Bounds from the relative motion of a pair: 4 electrons (2 up, 2 down) in a 3D trap at coupling 3/2

In the 3D continuum and in oscillator units, 4 electrons (2 up, 2 down) have H = Σ (pᵢ² + rᵢ²)/2 + Σ 3/(2rᵢⱼ), with six pairs. Bound the lowest energy E.

Final and intermediate bounds are rounded outwards (lower ones down, upper ones up), with their coefficients rounded in the safe direction. Gaps come from the printed bounds.

1. Hall and Post's identity. Σ pᵢ² = ((Σ pᵢ)² + Σ (pᵢ − pⱼ)²)/4, and the same holds for positions. So H is the centre of mass, at 3/2, plus 1/2 of a sum over pairs of h = −∇² + r²/4 + 3/r. Total spin at least 0 makes at least 3·4·2/8 = 3 of the 6 pairs triplets on average, and those are odd in r. Odd levels lie higher, so that least number is the worst case.

2. The pair. If φu > 0 and Q = r(h − ε)(φu)/φ ≥ 0, then h ≥ ε at that angular momentum, by Barta's inequality. The polynomial u is the series solution of Q = 0, cut off and rounded down.
Even pairs are lowest at ℓ = 0.
ε = 3.29, φ = exp(−0.205r²): Q = −ru″ − (2 − 0.82r²)u′ + (3 − 2.06r + 0.0819r³)u.
Then u = 1 + 1.5r gives Q ≥ 2.44r − 1.86r² + 0.0819r³ + 0.122r⁴ ≥ r(r − 2.042)²(0.58014 + 0.122r), term by term.
Odd pairs are lowest at ℓ = 1.
ε = 3.92, φ = r·exp(−0.235r²): Q = −ru″ − (4 − 0.94r²)u′ + (3 − 1.57r + 0.0291r³)u.
Then u = 1 + 0.75r gives Q ≥ 0.68r − 0.473r² + 0.0291r³ + 0.0218r⁴ ≥ r(r − 2.29)²(0.1289 + 0.0218r), term by term.
Hence E ≥ 3/2 + (3/2)·3.29 + (3/2)·3.92 = 12.315.

3. A trial state. Fill the unit oscillator's orbitals, labelled by Cartesian quanta: (0,0,0) (1,0,0) for spin up; (0,0,0) (0,1,0) for spin down. The pair distribution follows from the form factors ⟨a|e^(ik·r)|b⟩, quoted without e^(−x/2), where x = k²/2. Each mode contributes the Laguerre polynomial Lₙ(y) on the diagonal, and the squared modulus (m!/n!)y^(n−m)[Lₘ^(n−m)(y)]² between m < n quanta, with y half the square of that component of k. The squared form factors between different orbitals average to x/3 for (0,0,0)(1,0,0), (0,0,0)(0,1,0).
Averaged over directions, the square of the diagonal form factors' sum is 16 − 16x/3 + 8x²/15.
Exchange removes the sum of all squared moduli, 2 + x²/5 (spin up) and 2 + x²/5 (spin down).
Halving the rest, Σ⟨e^(ik·rᵢⱼ)⟩ = (6 − 8x/3 + x²/15)e^(−x). By Fourier transformation, xʲe^(−x) adds to ⟨rˢ⟩ the Gaussian's value times (−s/2)(1 − s/2)…(j − 1 − s/2).
In Σ⟨1/rᵢⱼ⟩ the powers of x count as 1, 1/2, 3/4 times √(2/π), which gives (6 − 4/3 + 0.05)·√(2/π) ≤ 3.7634.
No particle can lose a quantum, so the centre of mass is in its ground state, and the relative motion has the oscillator energy 2 + 9/2 = 13/2, half of it kinetic.

4. The upper bound. Stretching only the relative coordinates by t gives ⟨H⟩ ≤ 3/2 + 13/(4t²) + 13t²/4 + 5.6451/t. At t = 1.2, E ≤ 13.142.

Result: 12.315 ≤ E ≤ 13.142. The gap is 16.1% of the trial energy's rise above the free level, 13.142 − 8 = 5.142. The pair's numerical solution, which guided each ε, would raise 12.315 to 12.561 (uncertified).

Second case. 4 electrons (2 up, 2 down) have H = Σ (pᵢ² + rᵢ²)/2 + Σ 5/(2rᵢⱼ), with six pairs.

1. Hall and Post's identity. Σ pᵢ² = ((Σ pᵢ)² + Σ (pᵢ − pⱼ)²)/4, and the same holds for positions. So H is the centre of mass, at 3/2, plus 1/2 of a sum over pairs of h = −∇² + r²/4 + 5/r. Total spin at least 0 makes at least 3·4·2/8 = 3 of the 6 pairs triplets on average, and those are odd in r.

2. The pair.
Even pairs are lowest at ℓ = 0.
ε = 4.13, φ = exp(−0.16r²): Q = −ru″ − (2 − 0.64r²)u′ + (5 − 3.17r + 0.1476r³)u.
Then u = 1 + 2.5r gives Q ≥ 9.33r − 6.33r² + 0.147r³ + 0.369r⁴ ≥ r(r − 2.263)²(1.8170 + 0.369r), term by term.
ε = 4.34, φ = exp(−0.23r²): Q = −ru″ − (2 − 0.92r²)u′ + (5 − 2.96r + 0.0384r³)u.
Then u = 1 + 2.5r + 1.59r² gives Q ≥ 2.85r² − 1.743r³ + 0.096r⁴ + 0.06105r⁵ ≥ r²(r − 2.61)²(0.4146 + 0.06105r), term by term.
Odd pairs are lowest at ℓ = 1.
ε = 4.70, φ = r·exp(−0.21r²): Q = −ru″ − (4 − 0.84r²)u′ + (5 − 2.6r + 0.0736r³)u.
Then u = 1 + 1.25r gives Q ≥ 3.65r − 2.2r² + 0.0736r³ + 0.092r⁴ ≥ r(r − 2.57)²(0.5464 + 0.092r), term by term.
ε = 4.807, φ = r·exp(−0.245r²): Q = −ru″ − (4 − 0.98r²)u′ + (5 − 2.357r + 0.0099r³)u.
Then u = 1 + 1.25r + 0.3893r² gives Q ≥ 0.22525r² − 0.14466r³ + 0.012375r⁴ + 0.0038540r⁵ ≥ r²(r − 2.626)²(0.032616 + 0.0038540r), term by term.
The first polynomials give E ≥ 3/2 + (3/2)·4.13 + (3/2)·4.70 = 14.745, and the last E ≥ 3/2 + (3/2)·4.34 + (3/2)·4.807 ≥ 15.220.

3. A trial state. As in the last case.

4. The upper bound. Stretching only the relative coordinates by t gives ⟨H⟩ ≤ 3/2 + 13/(4t²) + 13t²/4 + 9.4085/t. At t = 1.3, E ≤ 16.153.

Result: 15.220 ≤ E ≤ 16.153. Relative to the trial energy's rise above the free level, 16.153 − 8 = 8.153, the gaps are 17.3% (first polynomial) and 11.4% (last polynomial). The pair's numerical solution would raise 15.220 to 15.316 (uncertified).

Third case. 4 electrons (2 up, 2 down) have H = Σ (pᵢ² + rᵢ²)/2 + Σ 7/(2rᵢⱼ), with six pairs.

1. Hall and Post's identity. Σ pᵢ² = ((Σ pᵢ)² + Σ (pᵢ − pⱼ)²)/4, and the same holds for positions. So H is the centre of mass, at 3/2, plus 1/2 of a sum over pairs of h = −∇² + r²/4 + 7/r. Total spin at least 0 makes at least 3·4·2/8 = 3 of the 6 pairs triplets on average, and those are odd in r.

2. The pair.
Even pairs are lowest at ℓ = 0.
ε = 4.9, φ = exp(−0.14r²): Q = −ru″ − (2 − 0.56r²)u′ + (7 − 4.06r + 0.1716r³)u.
Then u = 1 + 3.5r gives Q ≥ 20.4r − 12.3r² + 0.171r³ + 0.600r⁴ ≥ r(r − 2.521)²(3.1962 + 0.600r), term by term.
ε = 5.14, φ = exp(−0.205r²): Q = −ru″ − (2 − 0.82r²)u′ + (7 − 3.91r + 0.0819r³)u.
Then u = 1 + 3.5r + 3.43r² gives Q ≥ 0.01r + 13.19r² − 7.705r³ + 0.2866r⁴ + 0.2809r⁵ ≥ r²(r − 2.703)²(1.8051 + 0.2809r), term by term.
ε = 5.239, φ = exp(−0.24r²): Q = −ru″ − (2 − 0.96r²)u′ + (7 − 3.799r + 0.0196r³)u.
Then u = 1 + 3.5r + 3.450r² + 1.184r³ gives Q ≥ 0.001r + 0.0055r² + 1.8250r³ − 1.0195r⁴ + 0.06762r⁵ + 0.023206r⁶ ≥ r³(r − 2.977)²(0.20578 + 0.023206r), term by term.
Odd pairs are lowest at ℓ = 1.
ε = 5.40, φ = r·exp(−0.185r²): Q = −ru″ − (4 − 0.74r²)u′ + (7 − 3.55r + 0.1131r³)u.
Then u = 1 + 1.7r gives Q ≥ 0.2 + 8.35r − 4.78r² + 0.113r³ + 0.192r⁴ ≥ r(r − 2.692)²(1.1467 + 0.192r), term by term.
ε = 5.55, φ = r·exp(−0.225r²): Q = −ru″ − (4 − 0.9r²)u′ + (7 − 3.3r + 0.0475r³)u.
Then u = 1 + 1.75r + 0.895r² gives Q ≥ 2.065r² − 1.295r³ + 0.08312r⁴ + 0.04251r⁵ ≥ r²(r − 2.601)²(0.30425 + 0.04251r), term by term.
The first polynomials give E ≥ 3/2 + (3/2)·4.9 + (3/2)·5.40 = 16.95, and the last E ≥ 3/2 + (3/2)·5.239 + (3/2)·5.55 ≥ 17.683.

3. A trial state. As in the last case.

4. The upper bound. Stretching only the relative coordinates by t gives ⟨H⟩ ≤ 3/2 + 13/(4t²) + 13t²/4 + 13.172/t. At t = 1.4, E ≤ 18.937.

Result: 17.683 ≤ E ≤ 18.937. Relative to the trial energy's rise above the free level, 18.937 − 8 = 10.937, the gaps are 18.2% (first polynomial) and 11.5% (last polynomial). The pair's numerical solution would raise 17.683 to 17.797 (uncertified).